Lower bounds from smaller clusters, for charges (−1, +2, +1, −1, −1) of masses (10, 2, 2, 1, 1) in a plane

Five point charges move in a continuous plane, with H = Σ pᵢ²/2mᵢ + Σᵢ<ⱼ qᵢqⱼ/rᵢⱼ and ħ = 1. Particles 1 to 5 have charges −1, +2, +1, −1, −1 and masses 10, 2, 2, 1, 1. E is the bottom of the spectrum, at zero total momentum, with identical particles symmetric in space. Labels such as 12 name groups of particles. Bound E by splitting H.

Bounds are rounded outwards (lower ones down, upper ones up). Gaps, and percentages of them, come from the printed numbers.

If H is split into pieces, E is at least the sum of their ground energies. An attraction −g/r with kinetic energy νk²/2, where the momentum k is conjugate to the separation, has the ground energy −2g²/ν. An isolated pair has ν = 1/mᵢ + 1/mⱼ:
attracting pairs | g | ν | energy alone
12 | 2 | 0.6 | −40/3
13 | 1 | 0.6 | −10/3
24, 25 | 2 | 1.5 | −16/3
34, 35 | 1 | 1.5 | −4/3

Drop the repulsions (14, 15, 23, 45) and divide each particle's kinetic energy equally among its attractions. Rounded down, the pairs get ν₁₂ = ν₁₃ = 0.2166; ν₂₄ = ν₂₅ = ν₃₄ = ν₃₅ = 2/3, so E ≥ −2[4/0.2166 + 1/0.2166 + 2 × 4/(2/3) + 2 × 1/(2/3)] ≥ −76.169. Better, particle 1 gives all to 12; 2 gives all to 12; 3 gives 0.72 to 13, 0.14 to 34 and 0.14 to 35; 4 gives 0.71 to 24 and 0.29 to 34; 5 gives 0.71 to 25 and 0.29 to 35. Then ν₁₂ = 0.6; ν₁₃ = ν₃₄ = ν₃₅ = 0.36; ν₂₄ = ν₂₅ = 0.71, and E ≥ −2[4/0.6 + 3 × 1/0.36 + 2 × 4/0.71] ≥ −52.536.

At zero total momentum p₁ can be eliminated, and any combination Σcₙpₙ with cⱼ − cᵢ = 1 (and c₁ = 0) is conjugate to the separation of i and j. A semidefinite program picks
k₁₂ = p₂ + 0.206p₃ + 0.401p₄ + 0.401p₅, ν₁₂ = 0.54
k₁₃ = 0.091p₂ + p₃ + 0.248p₄ + 0.248p₅, ν₁₃ = 0.406
k₂₄ = −0.158p₂ + 0.094p₃ + 0.842p₄ + 0.006p₅, ν₂₄ = 1.051
k₂₅ = −0.158p₂ + 0.094p₃ + 0.006p₄ + 0.842p₅, ν₂₅ = 1.051
k₃₄ = 0.041p₂ − 0.359p₃ + 0.641p₄ − 0.029p₅, ν₃₄ = 0.587
k₃₅ = 0.041p₂ − 0.359p₃ − 0.029p₄ + 0.641p₅, ν₃₅ = 0.587
To three decimals, Σνk² is 0.598p₂² + 0.599p₃² + 1.099p₄² + 1.099p₅² + 0.199p₂·p₃ + 0.199p₂·p₄ + 0.199p₂·p₅ + 0.2p₃·p₄ + 0.2p₃·p₅ + 0.201p₄·p₅, and twice the kinetic energy is 0.6p₂² + 0.6p₃² + 1.1p₄² + 1.1p₅² + 0.2p₂·p₃ + 0.2p₂·p₄ + 0.2p₂·p₅ + 0.2p₃·p₄ + 0.2p₃·p₅ + 0.2p₄·p₅. Unrounded, the latter minus the former is positive semidefinite. So E ≥ −2[4/0.54 + 1/0.406 + 2 × 4/1.051 + 2 × 1/0.587] ≥ −41.779.

A triple can also keep part of a repulsion. Each takes a positive part of the kinetic form, which fixes its three ν (rounded here, with their shares of the isolated values; the rest of each is spent in triples that lack that pair). Its energy is at least inf (hφ)/φ for its Hamiltonian h and any φ > 0 (Barta). Here log φ is a polynomial of 255 terms in compactified distances, and Bernstein expansions verify the infimum. With optimized shares:
123: potential −0.86/r₁₂ − 1/r₁₃ + 1.12/r₂₃, with ν₁₂ = 0.2512 (42%), ν₁₃ = 0.3594 (60%), ν₂₃ = 0.2976 (30%). Its pair 12 alone would have −5.889, and the triple is above −5.9761.
124 (and likewise 125): potential −0.57/r₁₂ − 1.24/r₂₄ + 1/r₁₄, with ν₁₂ = 0.1718 (29%), ν₂₄ = 0.7016 (47%), ν₁₄ = 0.3171 (29%). Its pair 24 alone would have −4.383, and the triple is above −4.4901.
245: potential −0.34/r₂₄ − 0.34/r₂₅ + 0.43/r₄₅, with ν₂₄ = 0.2202 (15%), ν₂₅ = 0.2202 (15%), ν₄₅ = 0.1412 (7.1%). Its pair 24 alone would have −1.050, and the triple is above −1.0667.
345: potential −0.44/r₃₄ − 0.44/r₃₅ + 0.57/r₄₅, with ν₃₄ = 0.3699 (25%), ν₃₅ = 0.3699 (25%), ν₄₅ = 0.0782 (3.9%). Its pair 34 alone would have −1.047, and the triple is above −1.0860.
234 (and likewise 235): potential −0.42/r₂₄ − 0.56/r₃₄ + 0.44/r₂₃, with ν₂₄ = 0.4077 (27%), ν₃₄ = 0.5966 (40%), ν₂₃ = 0.0378 (3.8%). Its pair 34 alone would have −1.051, and the triple is above −1.4938, by a smaller φ of 71 terms.
No attraction goes to 134 or 135. So E ≥ −5.9761 − 2 × 4.4901 − 1.0667 − 1.0860 − 2 × 1.4938 ≥ −20.097.

From above, 300 correlated Gaussians give E ≤ −17.156, in ball arithmetic. Relative to that energy:
pieces | E ≥ | gap | seconds
pairs, equal shares | −76.169 | 344% | –
pairs, tuned shares | −52.536 | 206% | –
pairs, mixed momenta | −41.779 | 144% | 0.03
triples | −20.097 | 17% | 230
Thus −20.097 ≤ E ≤ −17.156, from the row for triples. Triples close 88% of the gap that pairs leave.

The rest is uncertified. The triples' own trial energies add up to −19.512, so up to about 20% of their gap comes from bounding them, and the rest from the splitting. With the repulsions dropped, the best triples would give about −40.2. In the Gaussian state the repulsion is 5.42 (14, 15), 3.52 (23) and 1.61 (45), or 43% of the pairs' gap of 24.623. Each triple's mean in that state exceeds its bound. The last column is the loss, relative to |E|, of the best splitting without that triple and its copies.
triple | mean | excess, over all copies | loss without it
123 | −5.5126 | 0.4635 | 15%
124 (×2) | −4.1058 | 0.7686 | 33%
245 | −0.7623 | 0.3044 | 1.4%
345 | −0.5685 | 0.5175 | 2.7%
234 (×2) | −1.0509 | 0.8858 | 11%

The relaxations' optimal ⟨1/r⟩, beside the Gaussian state's:
pairs | coupling | pairs' optimum | triples' optimum | Gaussians
12 | −2 | 14.8 | 12 | 12.9
13 | −1 | 9.85 | 3.6 | 1.99
14, 15 | +1 | dropped | 2.7 | 2.71
23 | +2 | dropped | 1.8 | 1.76
24, 25 | −2 | 7.61 | 3.9 | 3.08
34, 35 | −1 | 6.81 | 3.2 | 2.34
45 | +1 | dropped | 1.2 | 1.61